Freezing one spin at a time: a lower bound for a pentagonal antiprism in the attractive Hubbard model

The 10 sites have one orbital each, and the 20 bonds are 1–2–…–10, 1–3, 1–9, 1–10, 2–4, 2–10, 3–5, 4–6, 5–7, 6–8, 7–9 and 8–10. The Hamiltonian is H = −t Σ hᵢⱼ + U Σ nᵢ↑nᵢ↓, where hᵢⱼ = Σσ (c†ᵢσ cⱼσ + h.c.) hops along a bond. Here t = 1 and U = −2, so energies are in units of t.

We bound E₀, the lowest energy of this finite lattice model with eight electrons, from below using only 10×10 matrices.

Bounds are rounded outwards (lower ones down, upper ones up, after a tiny safety margin that can shift even round values), unless marked “about”. Gaps and percentages come from the printed numbers.

The one-electron levels are −4, −2.236 (twice), 0, 1 (four times) and 2.236 (twice), so eight free electrons close a shell below a gap of 1.000. Minimizing the one-body part and the interaction separately gives about −24.94. From above, the best determinant found gives −20.144 and a Lanczos vector of spin 0 over 44,100 determinants gives E₀ ≤ −20.649, a correlation energy of 0.505.

Every multiplet has a state with four electrons of each spin. Write H = H↑ + H↓, where H↑ has the up spins' one-body terms and half of the interaction. The down electrons don't move in H↑ (a Falicov–Kimball model), so its minimum is found by freezing them on four sites, lowering those by 1, and filling the lowest four levels. H↓ has the same minimum. There are 210 patterns, in 16 symmetry classes, and all were bounded in interval arithmetic in <0.01 s. These are the lowest eight and the highest two. A bond is cut if just one of its ends holds a frozen electron.

frozen on | equivalent patterns | bonds cut | moving electrons there | energy ≥
{1, 2, 5, 8} | 10 | 14 | 2.31 | −10.4420
{1, 2, 4, 5} | 10 | 10 | 2.19 | −10.3883
{1, 3, 4, 7} | 20 | 12 | 2.19 | −10.3791
{1, 2, 5, 6} | 10 | 12 | 2.16 | −10.3619
{1, 2, 3, 4} | 10 | 6 | 2.13 | −10.3550
{1, 2, 3, 5} | 20 | 8 | 2.14 | −10.3508
{1, 2, 3, 6} | 20 | 10 | 2.13 | −10.3359
{1, 2, 5, 7} | 20 | 12 | 2.12 | −10.3200
{1, 3, 5, 7} | 10 | 10 | 1.95 | −10.2497
{1, 3, 6, 8} | 5 | 12 | 1.83 | −10.1885

With {1, 2, 5, 8} frozen, the filled levels are −4.446, −2.802, −2.608 and −0.586, and the next is 0.468. No pattern cuts more than its 14 bonds. Before rounding, the filled levels add up to the table's first energy, so E₀ ≥ 2×(−10.4420) = −20.8840. That closes 95% of the distance from −24.94 to the upper bound and leaves 47% of the correlation energy. A term Σ wᵢ(nᵢ↑ − nᵢ↓) can be moved from one half to the other, but all sites are equivalent and the bound is concave in w, so that gains nothing. For other U and electron numbers N the same steps give:

U | N | a lowest pattern at w = 0 | bonds cut | E₀ ≥ | E₀ ≤ (determinant)
−4 | 8 | {1, 2, 5, 8} | 14 | −26.021 | −23.735
0.5 | 8 | {1, 2, 5, 8} | 14 | −16.191 | −16.144
2 | 8 | {1, 2, 5, 8} | 14 | −14.394 | −13.744
4 | 8 | {1, 2, 5, 8} | 14 | −12.727 | −10.749
8 | 8 | {1, 2, 5, 8} | 14 | −10.718 | −7.466
16 | 8 | {1, 2, 5, 8} | 14 | −8.891 | −5.368
−2 | 2 | {1} | 4 | −8.263 | −8.199
−2 | 4 | {1, 6} | 8 | −13.891 | −13.386
−2 | 6 | {1, 4, 7} | 12 | −19.111 | −18.744
−2 | 10 | {1, 2, 3, 6, 7} | 12 | −21.412 | −20.494
−2 | 12 | {1, 2, 3, 6, 7, 8} | 12 | −22.127 | −20.932
−2 | 14 | {1, 2, 3, 4, 6, 7, 8} | 10 | −22.212 | −21.355